Eight quantum particles joined as a chain of eight: bounds from springs

Eight distinguishable particles of mass 1, except that numbers 1 and 8 have mass 4, move in the two-dimensional continuum at zero total momentum. They are bonded along 12, 23, 34, 45, 56, 67, 78, and H = Σpᵢ²/2mᵢ + Σ_bonds v(r), with ħ = 1. Bound the ground-state energy E for v = −1/r and v = r.

Bounds are rounded outwards (lower ones down, upper ones up), and the constants in their formulas in the safe direction. Percentages come from the printed numbers.

If the kinetic energy is at least Σap², with each p conjugate to its bond, then E is at least the sum of the lowest levels e(a) of ap² + v. The naive split divides each particle's 1/2m equally among its bonds. Any springs kr²/2 on the bonds give a split that wastes nothing: if their ground state has ⟨r²⟩ = D on a bond, then a = kD²/2 and p = Σₗ⟨rₗ·r⟩pₗ/⟨r²⟩ (optimized Hall–Post). In the tables D, a and e are rounded down in turn, and sums count each bond of a row. For k = 1 the normal modes' z = ω² solve (4z³ − 21z² + 28z − 7)(4z⁴ − 29z³ + 62z² − 37z + 2) = 0, and are 0.0599, 0.324, 0.874, 1.65, 2.51, 3.28, 3.81, so Σω = ΣD ≈ 8.38.
bonds | naive a | D | a
12, 78 | 1/8 + 1/4 = 3/8 | 1.01443 | 0.51453
23, 67 | 1/4 + 1/4 = 1/2 | 1.26446 | 0.79942
34, 56 | 1/4 + 1/4 = 1/2 | 1.27312 | 0.81041
45 | 1/4 + 1/4 = 1/2 | 1.27415 | 0.81172

For v = −1/r, scaling gives e(a) = −1/a. The best springs obey k ∝ 1/D^(3/2), solved by iteration (0.07 s) and rounded.
bond | naive e | e at k = 1 | tuned k | D | a | e
12 (×2) | −2.6667 | −1.9436 | 1 | 1.0578 | 0.5594 | −1.7877
23 (×2) | −2.0000 | −1.2510 | 0.41 | 1.9143 | 0.7512 | −1.3313
34 (×2) | −2.0000 | −1.2340 | 0.35 | 2.1312 | 0.7948 | −1.2582
45 | −2.0000 | −1.2320 | 0.34 | 2.1725 | 0.8023 | −1.2465
Summing over bonds gives E ≥ −15.3334 (naive), −10.0892 (k = 1) and −10.0009 (tuned k). Parabolas α + 0.714 kr²/2 that touch v lie above it, so envelope theory gives Σα + Σω ≤ −7.4986 + 5.9161 × √0.714, and E ≤ −2.4995. A Gaussian with variances sD has ⟨H⟩ ≤ 1.4791/s − 6.8160/√s, so E ≤ −7.8523 at s = 0.188. Write it as exp(−ρ²/4s). Any function of this hyperradius ρ sees at most −0.42260∇² − 24.107/ρ in 14 dimensions, the operator that reproduces those terms, so E ≤ −8.1371. On a tree, a product of two-body ground states has no cross terms, so E ≤ 2 e(5/8) + 5 e(1) ≤ −8.2000.
Thus −10.0009 ≤ E ≤ −8.2000. Relative to the best upper bound, the three splits fall short by 87%, 23% and 22%, and the envelope misses by 70%. Tuning the springs closes 5% of the gap left at k = 1.

For v = r, scaling gives e(a) ≥ 1.73721 a^(1/3). The best springs obey k ∝ 1/√D, solved by iteration (0.08 s) and rounded.
bond | naive e | e at k = 1 | tuned k | D | a | e
12 (×2) | 1.252 | 1.39205 | 1 | 1.02221 | 0.52245 | 1.39915
23 (×2) | 1.378 | 1.61229 | 0.87 | 1.34893 | 0.79153 | 1.60697
34 (×2) | 1.378 | 1.61964 | 0.86 | 1.37124 | 0.80852 | 1.61838
45 | 1.378 | 1.62052 | 0.86 | 1.37330 | 0.81095 | 1.62000
Summing over bonds gives E ≥ 9.394 (naive), 10.86848 (k = 1) and 10.86900 (tuned k). Parabolas α + 0.988 kr²/2 that touch v lie above it, so envelope theory gives Σα + Σω ≤ 3.941 + 7.932 × √0.988, and E ≤ 11.826. A Gaussian with variances sD has ⟨H⟩ ≤ 1.9828/s + 9.8496 √s, so E ≤ 10.910 at s = 0.545. Functions of its hyperradius see at most −0.56652∇² + 2.6799 ρ in 14 dimensions, so E ≤ 10.902. On a tree, a product of two-body ground states has no cross terms, so E ≤ 2 e(5/8) + 5 e(1) ≤ 11.657, as e(1) ≤ 1.73722.
Thus 10.86900 ≤ E ≤ 10.902. Relative to the best upper bound, the three splits fall short by 14%, 0.31% and 0.30%, and the envelope misses by 8.5%. Tuning the springs closes 2% of the gap left at k = 1.